Delsarte–Yudin bounds for 90 particles on the sphere S² with the soft-core repulsion 1/(1 + (r/0.6)⁶)

N = 90 classical particles lie on the unit sphere in ℝ³, and r is the chord between two. The energy E sums 1/(1 + (r/0.6)⁶) over all 4005 pairs, and E₀ is its minimum. Particles may coincide.

Bounds are rounded outwards (lower ones down, upper ones up). Gaps and the slack on the trial come from the printed bounds, and shares of the slack are rounded so that they add up.

Write 1/(1 + (r/0.6)⁶) as f(t), with t = x·y = 1 − r²/2. The zonal polynomials of S² are P₁ = t, P₂ = (3t² − 1)/2, P₃ = (5t³ − 3t)/2, P₄ = (35t⁴ − 30t² + 3)/8, P₅ = (63t⁵ − 70t³ + 15t)/8, … By the addition theorem, each structure factor S_k = 1 + (1/45) Σ_pairs P_k(t) is a sum of squares. For h = Σ c_k P_k,
E = 4050 c₀ − 45 h(1) + Σ_pairs (f − h) + 45 Σ_(k≥1) c_k S_k,
so E₀ ≥ 4050 c₀ − 45 h(1) if h ≤ f and c₁, c₂, … ≥ 0. Numerically f = 0.108 + 0.271 P₁ + 0.323 P₂ + 0.275 P₃ + 0.173 P₄ + 0.0634 P₅ − 0.0204 P₆ − 0.0653 P₇ − 0.0744 P₈ + … The negative P₆ term rules out h = f.

Linear programs find h, and interval arithmetic proves h ≤ f. The dual optimum (uncertified) gives a particle w partners at each contact point t, and its first negative S_k shows the least degree worth trying next.
degree | t (w) with w ≥ 0.01 | f(t) | lower bound | next S_k ≤ −0.002 (k ≤ 30) | seconds
1 | −0.011 (89) | 0.006 | 22 | S₂ = −43 | 0.05
2 | −1 (22.2), 0.318 (66.8) | 0.001, 0.018 | 55 | S₃ = −48 | 0.04
3 | −0.582 (44.5), 0.559 (44.5) | 0.001, 0.064 | 130 | S₄ = −33 | 0.04
4 | −1 (9.9), −0.299 (45.6), 0.67 (33.6) | 0.001, 0.003, 0.14 | 216.5 | S₅ = −35 | 0.06
5 | −0.792 (23.1), −0.075 (37.3), 0.669 (25.9), 1 (2.7) | 0.001, 0.005, 0.139, 1 | 293.0 | S₆ = −16 | 0.04
7 | −1 (4.1), −0.676 (23.4), −0.035 (32.1), 0.636 (25.6), 1 (3.8) | 0.001, 0.001, 0.005, 0.108, 1 | 303.54 | S₉ = −5.0 | 0.05
9 | −0.979 (5.1), −0.659 (23), −0.026 (31.8), 0.639 (25.4), 1 (3.8) | 0.001, 0.001, 0.005, 0.11, 1 | 303.70 | S₁₀ = −7.7 | 0.05
12 | −1 (3.1), …, −0.166 (14.8), 0.058 (19.2), 0.643 (24.8), 1 (3.7) | 0.001, …, 0.004, 0.007, 0.114, 1 | 304.63 | S₁₉ = −1.5 | 0.06
30 | −0.996 (3.5), …, −0.156 (15.1), 0.062 (18.5), 0.643 (24.8), 1 (3.7) | 0.001, …, 0.004, 0.007, 0.114, 1 | 304.64 | – | 0.1

The best of 300 descents puts the particles on 19 sites, to within r = 0.02: 1 site holding 6, 12 sites holding 5 and 6 sites holding 4. Between sites t runs from −0.998 to 0.724. Its S_k start 0.012, 0.016, 0.011, 0.027, 0.15, 1.1, 9.3, 19. Its verified energy gives 304.64 ≤ E₀ ≤ 310.69. Random positions average 434.4, so the correlation energy (the amount that the upper bound saves) is 123.7. Relative to the correlation energy, the gap is 233% at degree 1, 207% at 2, 146% at 3, 76% at 4, 14% at 5, 5.8% at 7, 5.7% at 9, 4.9% at 12 and 4.9% at 30.

A short certificate is exactly
h = 0.08592 + 0.2153 P₁ + 0.2552 P₂ + 0.2178 P₃ + 0.1411 P₄ + 0.0665 P₅ + 0.0181 P₆,
with h ≤ f proved on 23 subintervals. It has h(1) = 0.99992 against f(1) = 1, so E₀ ≥ 302.97. Its slack on the trial is 7.72. From unrounded values, the S_k supply 25.3% of that, including S₂ (2.4%), S₄ (2.2%), S₅ (5.8%) and S₆ (12.0%). The table shares out the rest, assigning the trial's pairs to the nearest local minimum of f − h.
t | P₁, P₂, P₃, P₄, P₅, P₆ | f | h | pairs | share of slack
−1 | −1, 1, −1, 1, −1, 1 | 0.00073 | 0.00072 | 270 | 3.2%
−0.675 | −0.675, 0.183, 0.244, −0.425, 0.322, −0.044 | 0.00124 | 0.00106 | 938 | 5.7%
−0.035 | −0.035, −0.498, 0.052, 0.37, −0.065, −0.304 | 0.00523 | 0.00508 | 1469 | 17.0%
0.636 | 0.636, 0.107, −0.311, −0.426, −0.239, 0.076 | 0.10788 | 0.10776 | 1157 | 48.6%
1 | 1, 1, 1, 1, 1, 1 | 1.00000 | 0.99992 | 171 | 0.2%

The same h gives E₀ ≥ 0.04296N² − 0.49996N for every N.
N | lower | trial's sites × occupancy | upper
88 | 288.68 | 9×5 + 10×4 + 1×3 | 296.22
89 | 295.78 | 10×5 + 9×4 + 1×3 | 303.40
90 | 302.97 | 1×6 + 12×5 + 6×4 | 310.69
91 | 310.25 | 12×5 + 7×4 + 1×3 | 318.06
92 | 317.61 | 2×6 + 8×5 + 10×4 | 326.88

Must particles come close? If all pairs have r ≥ r₀, h ≤ f is only needed there, and degree 30 gives E ≥ 304.84 for r₀ = 0.02, E ≥ 305.88 for r₀ = 0.05 and E ≥ 311.35 for r₀ = 0.1. The last exceeds the upper bound, so every ground state has a pair with r < 0.1.